Freezing one spin at a time: a lower bound for a six-site piece of the square lattice in the Hubbard model

The sites, with one orbital each, lie on a square grid:

 1   2
 3   4   5
     6

The six nearest-neighbour bonds are 1–2, 3–4–5, 1–3, 2–4 and 4–6. The Hamiltonian is H = −Σ tᵢⱼhᵢⱼ + U Σ nᵢ↑nᵢ↓, where hᵢⱼ = Σσ (c†ᵢσ cⱼσ + h.c.) hops along a bond. The hopping tᵢⱼ is 0.5 on the diagonals 1–4, 2–3, 2–5, 3–6 and 5–6, and 1 on the other bonds, with U = 8.

We bound E₀, the lowest energy of this finite lattice model with four electrons, from below using only 6×6 matrices.

Bounds are rounded outwards (lower ones down, upper ones up), unless marked “about”. Gaps and percentages come from the printed numbers.

The one-electron levels are −3.012, −0.732, 0, 1, 1.114 and 1.629, so four free electrons close a shell below a gap of 0.732. Minimizing the one-body part and the interaction separately gives about −7.49. From above, the best determinant found, which breaks spin symmetry with |n↑ − n↓| up to 0.84, gives −4.115 and a numerical eigenvector of spin 0 over 225 determinants gives E₀ ≤ −5.180, a correlation energy of 1.065.

Every multiplet has a state with two electrons of each spin. Write H = H↑ + H↓, where H↑ has the up spins' one-body terms and half of the interaction. The down electrons don't move in H↑ (a Falicov–Kimball model), so its minimum is found by freezing them on two sites, raising those by 4, and filling the lowest two levels. H↓ has the same minimum. There are 15 patterns, in 9 symmetry classes, and all were bounded in interval arithmetic in <0.01 s. A bond is cut if just one of its ends holds a frozen electron.

frozen on | equivalent patterns | nearest-neighbour bonds cut | moving electrons there | energy ≥
{3, 5} | 2 | 3 | 0.09 | −2.8841
{2, 5} | 2 | 3 | 0.09 | −2.7998
{1, 5} | 2 | 3 | 0.09 | −2.6333
{2, 3} | 1 | 4 | 0.14 | −2.6018
{1, 2} | 2 | 2 | 0.09 | −2.5519
{4, 5} | 2 | 3 | 0.11 | −2.5193
{5, 6} | 1 | 2 | 0.10 | −2.4706
{2, 4} | 2 | 4 | 0.15 | −2.4474
{1, 4} | 1 | 6 | 0.19 | −2.1285

With {3, 5} frozen, the filled levels are −2.402 and −0.482, and the next is 0.782. Before rounding, the filled levels add up to the table's first energy, so E₀ ≥ 2×(−2.8841) = −5.7682. That closes 75% of the distance from −7.49 to the upper bound and leaves 55% of the correlation energy.

Nothing yet makes the frozen and the moving electrons share one density, as the two spins do at Sᶻ = 0 in any multiplet. Adding Σ wᵢ(nᵢ↑ − nᵢ↓) to H↑ and subtracting it from H↓ leaves H unchanged, and keeps the halves mirror images. A moving electron now pays wᵢ and a frozen one −wᵢ. The table gives mean densities per spin and site for the pattern above, each rounded on its own, and tuned values of w, with w₁ = 0.

equivalent sites | frozen | moving | trial state | w
1 | 0 | 0.46 | 0.32 | 0
2, 3 | 1/2 | 0.23 | 0.30 | −0.16
4 | 0 | 0.45 | 0.29 | 0.1
5, 6 | 1/2 | 0.32 | 0.40 | −0.24

lowest patterns now | bonds cut | filled levels' sum ≥ | Σw over the pattern | energy ≥
{3, 5} | 3 | −3.0787 | −0.4 | −2.6787
{4, 5} | 3 | −2.8186 | −0.14 | −2.6786
{2, 4} | 4 | −2.7362 | −0.06 | −2.6762
{1, 2} | 2 | −2.8317 | −0.16 | −2.6717
{1, 5} | 3 | −2.9074 | −0.24 | −2.6674
{1, 4} | 6 | −2.4852 | 0.1 | −2.5852

So E₀ ≥ 2×(−2.6787) = −5.3574, and the gap shrinks by 70%, to 17% of the correlation energy. For other U and electron numbers N the same steps give:

U | N | a lowest pattern at w = 0 | bonds cut | E₀ ≥ | with tuned w | E₀ ≤ (determinant)
−4 | 4 | {1, 4} | 6 | −12.166 | −12.033 | −11.023
0.5 | 4 | {2, 3} | 4 | −7.241 | −7.173 | −7.141
2 | 4 | {3, 5} | 3 | −6.690 | −6.492 | −6.134
4 | 4 | {3, 5} | 3 | −6.259 | −5.935 | −5.213
16 | 4 | {3, 5} | 3 | −5.324 | −4.911 | −3.271
8 | 2 | {5} | 1 | −5.691 | −5.262 | −4.571
8 | 6 | {2, 3, 4} | 4 | −2.477 | −2.323 | −1.457
8 | 8 | {1, 2, 4, 5} | 3 | 11.174 | 11.594 | 12.257
8 | 10 | {1, 2, 3, 4, 5} | 1 | 28.831 | 29.104 | 29.257